A sum of squares for the transverse-field Ising model on a graph of eight sites and twelve bonds

Each site has a spin ½ with Pauli matrices X, Y, Z, and a string is a product of these. Enclose the lowest eigenvalue E₀ of
  (a) H = 2Z₁Z₂ + 2Z₁Z₃ + 2Z₂Z₄ + Z₂Z₅ + Z₂Z₆ + 2Z₃Z₄ + Z₃Z₅ + Z₃Z₆ + 2Z₅Z₇ + 2Z₅Z₈ + 2Z₆Z₇ + 2Z₆Z₈ − X₁ − 4X₂ − 4X₃ − X₄ − 4X₅ − 4X₆ − X₇ − X₈
  (b) H = −3Z₁Z₂ − 3Z₁Z₃ − 3Z₂Z₄ − 3Z₂Z₅ − 3Z₂Z₆ − 3Z₃Z₄ − 3Z₃Z₅ − 3Z₃Z₆ − 3Z₅Z₇ − 3Z₅Z₈ − 3Z₆Z₇ − 3Z₆Z₈ − X₁ − X₂ − X₃ − X₄ − X₅ − X₆ − X₇ − X₈

Bounds are rounded outwards (lower ones down, upper ones up). Unless stated otherwise, percentages come from the rounded numbers as printed.

(a) Giving each term its own lowest eigenvalue, E₀ ≥ −40. The aim is to write the energy as a constant plus squares A†A, whose means cannot be negative. H is unchanged by the site permutations (1 7 4 8)(2 5 3 6), (1 4) and (2 3). Average the ground state over the group that these generate, and write ≃ between operators that then have equal means. Then H ≃ 16Z₁Z₂ + 4Z₂Z₅ − 4X₁ − 16X₂. In A†A, two strings with real coefficients leave a cross term only if they commute, and a relative factor i reverses that. Take
  A₁ = 4Z₆Z₇ − 10Z₆Z₈ + 6iZ₆Y₈ − 2Z₁Z₆ − 2Z₄Z₆ − Z₅Z₆
    A₁†A₁ = 161 − 80Z₇Z₈ − 16Z₁Z₇ − 16Z₄Z₇ − 8Z₅Z₇ − 120X₈ + 40Z₁Z₈ + 40Z₄Z₈ + 20Z₅Z₈ + 8Z₁Z₄ + 4Z₁Z₅ + 4Z₄Z₅ ≃ 161 − 72Z₁Z₄ + 48Z₁Z₇ + 12Z₁Z₂ − 120X₁ + 8Z₁Z₅
  A₂ = 20 + 6Z₁Z₂ + 6Z₂Z₄ + 3Z₂Z₅ − 12X₂ − 2Z₂Z₇
    A₂² = 629 + 240Z₁Z₂ + 240Z₂Z₄ + 120Z₂Z₅ − 480X₂ − 80Z₂Z₇ + 72Z₁Z₄ + 36Z₁Z₅ − 24Z₁Z₇ + 36Z₄Z₅ − 24Z₄Z₇ − 12Z₅Z₇ ≃ 629 + 468Z₁Z₂ + 120Z₂Z₅ − 480X₂ − 8Z₁Z₅ + 72Z₁Z₄ − 48Z₁Z₇
Let W = A₁†A₁ + A₂², and compare it with the energy term by term:
operator | coefficient in W | in 30H
Z₁Z₂ | 12 + 468 = 480 | 480
Z₂Z₅ | 120 | 120
X₁ | −120 | −120
X₂ | −480 | −480
Z₁Z₄ | −72 + 72 = 0 | 0
Z₁Z₇ | 48 − 48 = 0 | 0
Z₁Z₅ | 8 − 8 = 0 | 0
1 | 161 + 629 = 790 | 0
So 30H ≃ W − 790. As ⟨W⟩ ≥ 0, E₀ ≥ −79/3 ≥ −26.3334.

For an upper bound, take these blocks side by side (unnormalized, with Z = 1 on ↑):
  |↑⟩ + 5|↓⟩ on site 1, with ⟨X₁⟩ = 5/13, ⟨Z₁⟩ = −12/13
  3|↑⟩ + |↓⟩ on site 2, with ⟨X₂⟩ = 3/5, ⟨Z₂⟩ = 4/5
  3|↑⟩ + |↓⟩ on site 3, with ⟨X₃⟩ = 3/5, ⟨Z₃⟩ = 4/5
  |↑⟩ + 5|↓⟩ on site 4, with ⟨X₄⟩ = 5/13, ⟨Z₄⟩ = −12/13
  |↑⟩ + 3|↓⟩ on site 5, with ⟨X₅⟩ = 3/5, ⟨Z₅⟩ = −4/5
  |↑⟩ + 3|↓⟩ on site 6, with ⟨X₆⟩ = 3/5, ⟨Z₆⟩ = −4/5
  5|↑⟩ + |↓⟩ on site 7, with ⟨X₇⟩ = 5/13, ⟨Z₇⟩ = 12/13
  5|↑⟩ + |↓⟩ on site 8, with ⟨X₈⟩ = 5/13, ⟨Z₈⟩ = 12/13
A term's mean is the product of its parts' means in the blocks. This gives ⟨H⟩ = 2·(−12/13)·(4/5) + 2·(−12/13)·(4/5) + 2·(4/5)·(−12/13) + (4/5)·(−4/5) + (4/5)·(−4/5) + 2·(4/5)·(−12/13) + (4/5)·(−4/5) + (4/5)·(−4/5) + 2·(−4/5)·(12/13) + 2·(−4/5)·(12/13) + 2·(−4/5)·(12/13) + 2·(−4/5)·(12/13) − 5/13 − 4·(3/5) − 4·(3/5) − 5/13 − 4·(3/5) − 4·(3/5) − 5/13 − 5/13 = −8292/325 ≤ −25.5138.

Hence −26.3334 ≤ E₀ ≤ −25.5138, a gap of 3.2% of the trial energy's depth below the spectrum's mean (at 0). Numerically (uncertified) E₀ ≈ −25.7355, so the lower bound has 73% of the slack. Of the unrounded lower bound's slack in the ground state, in shares rounded to add up, the squares in turn hold 54%, 46%.

(b) Term by term, E₀ ≥ −44. Average as before. Then H ≃ −24Z₁Z₂ − 12Z₂Z₅ − 4X₁ − 4X₂. Take
  A₁ = 11 − 12Z₁Z₃ + 2iY₁Z₃ + iY₃Z₅
    A₁†A₁ = 270 − 264Z₁Z₃ − 48X₁ − 24Z₁X₃Z₅ ≃ 270 − 264Z₁Z₂ − 48X₁ − 24Z₁X₂Z₅
  A₂ = 5 − 6Z₂Z₆ − iY₂Z₄ + 2iY₂Z₆ + Z₄Z₆
    A₂†A₂ = 67 − 60Z₂Z₆ + 6Z₄Z₆ + 12X₂Z₄Z₆ − 24X₂ − 12Z₂Z₄ ≃ 67 − 60Z₂Z₅ + 6Z₁Z₅ + 12Z₁X₂Z₅ − 24X₂ − 12Z₁Z₂
Let W = A₁†A₁ + 2A₂†A₂:
operator | in W | in 12H
Z₁Z₂ | −264 + 2·(−12) = −288 | −288
Z₂Z₅ | 2·(−60) = −120 | −144
X₁ | −48 | −48
X₂ | 2·(−24) = −48 | −48
Z₁X₂Z₅ | −24 + 2·12 = 0 | 0
Z₁Z₅ | 2·6 = 12 | 0
1 | 270 + 2·67 = 404 | 0
So 12H ≃ W − 404 − 24Z₂Z₅ − 12Z₁Z₅. As ⟨W⟩ ≥ 0 and no string's mean exceeds 1 in size, E₀ ≥ (−404 − 24 − 12)/12 = −110/3 ≥ −36.6667.

For an upper bound, take the uniform mixture with Z₁Z₂ = Z₁Z₃ = Z₃Z₄ = Z₃Z₅ = Z₂Z₆ = Z₅Z₇ = Z₅Z₈ = 1. Only products of the fixed strings have nonzero means, so ⟨Z₂Z₄⟩ = ⟨Z₂Z₅⟩ = ⟨Z₃Z₆⟩ = ⟨Z₆Z₇⟩ = ⟨Z₆Z₈⟩ = 1, ⟨X₁⟩ = ⟨X₂⟩ = ⟨X₃⟩ = ⟨X₄⟩ = ⟨X₅⟩ = ⟨X₆⟩ = ⟨X₇⟩ = ⟨X₈⟩ = 0. This gives ⟨H⟩ = −3 − 3 − 3 − 3 − 3 − 3 − 3 − 3 − 3 − 3 − 3 − 3 = −36.

Hence −36.6667 ≤ E₀ ≤ −36, a gap of 1.9% of the trial energy's depth below the spectrum's mean (at 0). Numerically E₀ ≈ −36.4993, so the upper bound has 75% of the slack. The squares hold 32%, 49%, and the leftover terms 19%.